Spin- and valley-polarized electrons in graphene's n = 2 Landau level at ν = 2/7 with Rytova–Keldysh repulsion: bounds in the thermodynamic limit

Spin- and valley-polarized electrons are restricted to graphene's n = 2 Landau level of the infinite plane, at filling ν = 2/7. In units of the magnetic length ℓ and e²/ℓ, the potential's Fourier transform is 2πf(q)/q with f = 1/(1 + 2 q), the level's form factor is F(q) exp(−q²/4) with F = 1 − (3/4) q² + (1/16) q⁴, and a uniform background cancels the q = 0 term. Bound e, the least energy per particle of a translation-invariant state.

Bounds are rounded outwards (lower ones down, upper ones up). Gaps come from the printed numbers.

A full level has the exchange energy −X, with X = ½∫ f F² exp(−q²/2) dq ≈ 0.19644 (rounded up), and uniform Hartree–Fock has e₀ = −νX ≈ −0.0561. Fourier components b_G of the local filling add Σ b_G² U(G)/(2ν), where U is the direct minus the exchange potential. These periodic states (the crystals are triangular), averaged over translations, bound e from above. Each shows its first shells with |b_G| > 0.002, with U at the unrounded G, and r collects the other shells and the rounding.
Stripes of wave number 1.1, G ≈ 1.10, 2.20, 3.30: e₀ + (7/4)·[2·0.249²·(−0.350) + 2·0.155²·(−0.299) + 2·0.046²·(−0.270) + r] ≤ −0.164, with r ≈ −0.003.
Electron crystal, G ≈ 1.44, 2.49, 2.88: e₀ + (7/4)·[6·0.170²·(−0.334) + 6·0.060²·(−0.295) + 6·0.036²·(−0.286) + r] ≤ −0.1730, with r ≈ −0.0003.
Two-electron bubbles, G ≈ 1.02, 1.76, 2.04: e₀ + (7/4)·[6·0.163²·(−0.343) + 6·0.029²·(−0.311) + 6·0.004²·(−0.301) + r] ≤ −0.1736, with r ≈ −0.0109.
Three-electron bubbles, G ≈ 0.83, 1.44, 1.66: e₀ + (7/4)·[6·0.162²·(−0.285) + 6·0.024²·(−0.334) + 6·0.009²·(−0.317) + r] ≤ −0.156, with r ≈ −0.011.

The pair projector on relative angular momentum m has the Fourier transform 4π L_m(q²) exp(−q²/2), with Laguerre's L_m. A positive-definite interaction costs at least its Hartree energy less its self-energy, which for that projector is ν − (−1)^m per particle. Pairs with even m don't occur, so their energies can be changed freely, and the others can be lowered. So add any pair energies w_m with w_m ≤ 0 for odd m and P(q) = f F² + 2q Σ w_m L_m(q²) ≥ 0 for q ≥ 0. Then e ≥ −X − (5/7) Σ_even w_m + (9/7) Σ_odd w_m.
With w₀, …, w₆ = −0.013, 0, −0.008, −0.008, −0.004, −0.001, 0, Σ w_m L_m(x) = −0.034 + 0.061 x − 0.066 x²/2! + 0.034 x³/3! − 0.009 x⁴/4! + 0.001 x⁵/5!, at x = q². An exact root count shows P ≥ 0, with local minima of 0.00020 at q ≈ 1.29 and 0.0034 at q ≈ 2.51. So e ≥ −0.19644 + (−5/7)·(−0.025) + (9/7)·(−0.009) ≥ −0.1902.

The table gives the best such bound, with w_m to six places, as more m are used, so its rows are separate certificates that can beat the more coarsely rounded working above. It also describes the dual optimum (uncertified): the rings where P = 0, which carry all its structure factor, and its pairs per particle in each channel, which would be 4/7 without correlations.
m ≤ | e ≥ | gap | first rings, q | pairs, m = 1, 3, … | time
0 | −0.1965 | 19% | – | – | 20 ms
2 | −0.1965 | 19% | – | – | 60 ms
4 | −0.1942 | 18% | 1.24, 2.80 | 0.41, 0 | 0.1 s
6 | −0.1896 | 14% | 1.29, 2.53, 3.86 | 0.22, 0, 0 | 0.3 s
8 | −0.1895 | 14% | 1.31, 2.54, 3.72 | 0.18, 0, 0, 3.08 | 0.4 s
12 | −0.1895 | 14% | 1.31, 2.52, 3.48 | 0.19, 0, 0, 3.04 | 0.2 s
20 | −0.1894 | 13% | 1.29, 2.46, 2.92 | 0.21, 0, 0, 2.76 | 0.4 s
32 | −0.1894 | 13% | 1.29, 2.43, 2.78 | 0.21, 0, 0, 2.73 | 0.7 s
So −0.1894 ≤ e ≤ −0.1736, with the lower bound from the row m ≤ 20, whose own certificate isn't printed. Gaps are shares of e₀ − (−0.1736) = 0.1175, and include the trial state's error.

Other fillings, with m ≤ 20:
ν | e ≥ | e ≤ | best state tried
1/6 | −0.1807 | −0.1714 | electron crystal
1/4 | −0.1880 | −0.1736 | electron crystal
1/3 | −0.1911 | −0.1770 | two-electron bubbles
2/5 | −0.1928 | −0.1785 | two-electron bubbles
1/2 | −0.1953 | −0.1794 | three-electron bubbles